An SU(N) antiferromagnet on two tetrahedra that share a corner

Each site has one of N colours A, B, …, and Pᵢⱼ swaps two sites. Enclose the lowest eigenvalue E₀ of
  (a) H = P₁₂ + P₁₃ + P₁₄ + P₂₃ + P₂₄ + P₃₄ + P₄₅ + P₄₆ + P₄₇ + P₅₆ + P₅₇ + P₆₇, with N = 3
  (b) H = P₁₂ + P₁₃ + 2P₁₄ + P₂₃ + 2P₂₄ + 2P₃₄ + 2P₄₅ + 2P₄₆ + 2P₄₇ + P₅₆ + P₅₇ + P₆₇, with N = 3
  (c) H = P₁₂ + P₁₃ + 3P₁₄ + P₂₃ + 3P₂₄ + 3P₃₄ + 3P₄₅ + 3P₄₆ + 3P₄₇ + P₅₆ + P₅₇ + P₆₇, with N = 3
  (d) H = 3P₁₂ + 2P₁₃ + 4P₁₄ + 2P₂₃ + 4P₂₄ + 2P₃₄ + 4P₄₅ + 2P₄₆ + 4P₄₇ + 2P₅₆ + 3P₅₇ + 2P₆₇, with N = 3

Bounds are rounded outwards (lower ones down, upper ones up). Percentages come from the rounded numbers as printed.

(a) Each swap is ±1, so E₀ ≥ −12. A group of sites is classified by Young diagrams of at most N rows, written by their row lengths. The sum of the swaps of a new site with the group equals the content of the new box, its column minus its row (Jucys and Murphy). Too few colours forbid the lowest contents. All the swaps within a group add up to the sum of its contents. Split H into the left sides of
  P₁₂ + P₁₃ + P₁₄ + P₂₃ + P₂₄ + P₃₄ ≥ −2: the narrowest diagram has contents 0, −1, −2, 1
  P₄₅ + P₄₆ + P₄₇ + P₅₆ + P₅₇ + P₆₇ ≥ −2: the narrowest diagram has contents 0, −1, −2, 1
So E₀ ≥ −4.

For an upper bound, take the antisymmetric states of colours ABC on sites 1, 2 and 3; ABC on sites 4, 5 and 7; A on site 6. A swap is −1 within a group, and between groups its mean is the chance that the two colours agree. So ⟨H⟩ = −1 − 1 + 1/3 − 1 + 1/3 + 1/3 − 1 + 1/3 − 1 + 1/3 − 1 + 1/3 = −4. The bounds meet, so E₀ = −4.

(b) Each swap is ±1, so E₀ ≥ −18. Split H into the left sides of
  P₁₄ + P₂₄ + P₃₄ + P₄₅ + P₄₆ + P₄₇ ≥ −2: site 4's box has content at least 1 − N = −2
  P₁₂ + P₁₃ + P₁₄ + P₂₃ + P₂₄ + P₃₄ ≥ −2: the narrowest diagram has contents 0, −1, −2, 1
  P₄₅ + P₄₆ + P₄₇ + P₅₆ + P₅₇ + P₆₇ ≥ −2: the narrowest diagram has contents 0, −1, −2, 1
The shared terms add up: 1 + 1 = 2 for P₁₄, P₂₄, P₃₄, P₄₅, P₄₆, P₄₇. So E₀ ≥ −6.

For an upper bound, take the antisymmetric states of colours ABC on sites 1, 2 and 3; ABC on sites 4, 5 and 6; B on site 7. So ⟨H⟩ = −1 − 1 + 2·(1/3) − 1 + 2·(1/3) + 2·(1/3) + 2·(−1) + 2·(−1) + 2·(1/3) − 1 + 1/3 + 1/3 = −14/3 ≤ −4.6666.

Hence −6 ≤ E₀ ≤ −4.6666, a gap of 13% of the trial energy's depth below the spectrum's mean (at 6). Numerically (uncertified) E₀ ≈ −5.0000, so the lower bound has 75% of the slack.

(c) Each swap is ±1, so E₀ ≥ −24. Split H into the left sides of
  2(P₁₄ + P₂₄ + P₃₄ + P₄₅ + P₄₆ + P₄₇) ≥ −4: site 4's box has content at least −2
  P₁₂ + P₁₃ + P₁₄ + P₂₃ + P₂₄ + P₃₄ ≥ −2: the narrowest diagram has contents 0, −1, −2, 1
  P₄₅ + P₄₆ + P₄₇ + P₅₆ + P₅₇ + P₆₇ ≥ −2: the narrowest diagram has contents 0, −1, −2, 1
Here 2 + 1 = 3 for P₁₄, P₂₄, P₃₄, P₄₅, P₄₆, P₄₇. So E₀ ≥ −8.

For an upper bound, take the antisymmetric states of colours ABC on sites 1, 2 and 3; ABC on sites 4, 5 and 6; A on site 7. So ⟨H⟩ = −1 − 1 + 3·(1/3) − 1 + 3·(1/3) + 3·(1/3) + 3·(−1) + 3·(−1) + 3·(1/3) − 1 + 1/3 + 1/3 = −16/3 ≤ −5.3333.

Hence −8 ≤ E₀ ≤ −5.3333, a gap of 20% of the trial energy's depth below the spectrum's mean (at 8). Numerically E₀ ≈ −6.0000, so the lower bound has 75% of the slack.

(d) Each swap is ±1, so E₀ ≥ −34. Split H into the left sides of
  2(P₁₄ + P₂₄ + P₄₅ + P₄₇) ≥ −4: site 4's box has content at least −2
  2(P₁₂ + P₁₃ + P₁₄ + P₂₃ + P₂₄ + P₃₄) ≥ −4: the narrowest diagram has contents 0, −1, −2, 1
  2(P₄₅ + P₄₆ + P₄₇ + P₅₆ + P₅₇ + P₆₇) ≥ −4: the narrowest diagram has contents 0, −1, −2, 1
  P₁₂ + P₅₇ ≥ −2
Here 1 + 2 = 3 for P₁₂, P₅₇; 2 + 2 = 4 for P₁₄, P₂₄, P₄₅, P₄₇. So E₀ ≥ −14.

For an upper bound, take the antisymmetric states of colours ABC on sites 1, 2 and 3; ABC on sites 4, 5 and 7; C on site 6. So ⟨H⟩ = 3·(−1) + 2·(−1) + 4·(1/3) + 2·(−1) + 4·(1/3) + 2·(1/3) + 4·(−1) + 2·(1/3) + 4·(−1) + 2·(1/3) + 3·(−1) + 2·(1/3) = −38/3 ≤ −12.6666.

Hence −14 ≤ E₀ ≤ −12.6666, a gap of 5.6% of the trial energy's depth below the spectrum's mean (at 34/3). Numerically E₀ ≈ −13.4673, so the upper bound has 60% of the slack.